Delsarte–Yudin bounds for 53 axes on ℝP³ with the harmonic contact repulsion max(0, 1 − r/0.8)²

N = 53 undirected axes in ℝ⁴ act as classical particles. Two at an angle θ have the distance r = sin θ. (As unit quaternions they are orientations of a rigid body, and θ is half the rotation angle.) The energy E sums max(0, 1 − r/0.8)² over all 1378 pairs, and E₀ is its minimum. Particles may coincide.

Bounds are rounded outwards (lower ones down, upper ones up). Gaps and the slack on the trial come from the printed bounds.

Write max(0, 1 − r/0.8)² as f(t), with t = cos²θ. The zonal polynomials of ℝP³ are P₁ = (4t − 1)/3, P₂ = (16t² − 12t + 1)/5, P₃ = (64t³ − 80t² + 24t − 1)/7, P₄ = (256t⁴ − 448t³ + 240t² − 40t + 1)/9, P₅ = (1024t⁵ − 2304t⁴ + 1792t³ − 560t² + 60t − 1)/11, … By the addition theorem, each structure factor S_k = 1 + (2/53) Σ_pairs P_k(t) is a sum of squares. For h = Σ c_k P_k,
E = 1404.5 c₀ − 26.5 h(1) + Σ_pairs (f − h) + 26.5 Σ_(k≥1) c_k S_k,
so E₀ ≥ 1404.5 c₀ − 26.5 h(1) if h ≤ f and c₁, c₂, … ≥ 0. Numerically f = 0.0243 + 0.162 P₁ + 0.242 P₂ + 0.176 P₃ + 0.0781 P₄ + 0.0453 P₅ + 0.0446 P₆ + 0.0307 P₇ + 0.0181 P₈ + … No coefficient with 1 ≤ k ≤ 20 is below −10⁻⁵.

Linear programs find h, and interval arithmetic proves h ≤ f. The dual optimum (uncertified) gives a particle w partners at each contact point t, and its first negative S_k shows the least degree worth trying next. Up to degree 1 nothing beats h = 0 noticeably.
degree | t (w) with w ≥ 0.01 | f(t) | lower bound | next S_k ≤ −0.002 (k ≤ 20) | seconds
2 | 0 (25.3), 0.459 (26.7) | 0, 0.006 | 4.6 | S₃ = −5.1 | 0.04
3 | 0.083 (36), 0.58 (16) | 0, 0.036 | 15.29 | S₄ = −2.5 | 0.04
4 | 0.063 (31.9), 0.451 (16.1), 0.743 (4.1) | 0, 0.005, 0.134 | 16.717 | S₆ = −2.8 | 0.04
6 | 0 (8.6), 0.101 (24.8), 0.452 (13.3), 0.71 (5.3) | 0, 0, 0.006, 0.107 | 16.914 | S₉ = −1.5 | 0.05
9 | 0.015 (12.9), 0.117 (21.1), 0.464 (13.1), 0.717 (4.9) | 0, 0, 0.007, 0.112 | 16.964 | S₁₀ = −0.15 | 0.05
12 | 0.012 (12.2), 0.116 (21.9), 0.472 (13.4), 0.724 (4.5) | 0, 0, 0.008, 0.118 | 16.966 | S₁₄ = −0.80 | 0.06
16 | 0 (4.4), 0.029 (9.8), 0.121 (19.9), 0.467 (13.2), 0.718 (4.8) | 0, 0, 0, 0.008, 0.113 | 16.971 | S₁₇ = −0.015 | 0.07
20 | 0.0002 (4.5), 0.029 (9.7), 0.121 (19.8), 0.467 (13.2), 0.718 (4.8) | 0, 0, 0, 0.008, 0.113 | 16.971 | – | 0.08

The best of 300 descents has, numerically, 28 kinds of site, with t from 0 to 0.757. Its S_k start 0.00012, 0.00046, 0.0013, 0.024, 2.4, 0.51, 1.2, 1.4. Its verified energy gives 16.971 ≤ E₀ ≤ 17.291. Random positions average 33.46, so the correlation energy (the amount that the upper bound saves) is 16.17. Relative to the correlation energy, the gap is 78% at degree 2, 12% at 3, 3.5% at 4, 2.3% at 6, 2.0% at 9, 2.0% at 12, 2.0% at 16 and 2.0% at 20.

A short certificate is exactly
h = 0.02245 + 0.1494 P₁ + 0.2142 P₂ + 0.1314 P₃ + 0.027 P₄ + 0.0043 P₆ + 0.0017 P₉,
with h ≤ f proved on 17 subintervals. It has h(1) = 0.55045 against f(1) = 1, so E₀ ≥ 16.944. Its slack on the trial is 0.347. From unrounded values, the S_k supply 29.9% of that, including S₄ (4.9%), S₆ (16.8%) and S₉ (6.1%). The table shares out the rest, assigning the trial's pairs to the nearest local minimum of f − h.
t | P₁, P₂, P₃, P₄, P₆, P₉ | f | h | pairs | share of slack
0.015 | −0.313, 0.165, −0.094, 0.05, −0.002, 0.037 | 0 | −0.00002 | 433 | 4.4%
0.118 | −0.176, −0.039, 0.118, −0.118, −0.013, −0.052 | 0 | −0.00001 | 486 | 31.5%
0.464 | 0.285, −0.225, −0.099, 0.136, −0.1, 0.007 | 0.00720 | 0.00718 | 303 | 26.0%
0.716 | 0.621, 0.122, −0.191, −0.196, 0.123, −0.094 | 0.11146 | 0.11142 | 156 | 8.2%

The same h gives E₀ ≥ 0.011225N² − 0.275225N for every N.
N | lower | upper
51 | 15.159 | 15.494
52 | 16.040 | 16.379
53 | 16.944 | 17.291
54 | 17.869 | 18.229
55 | 18.818 | 19.197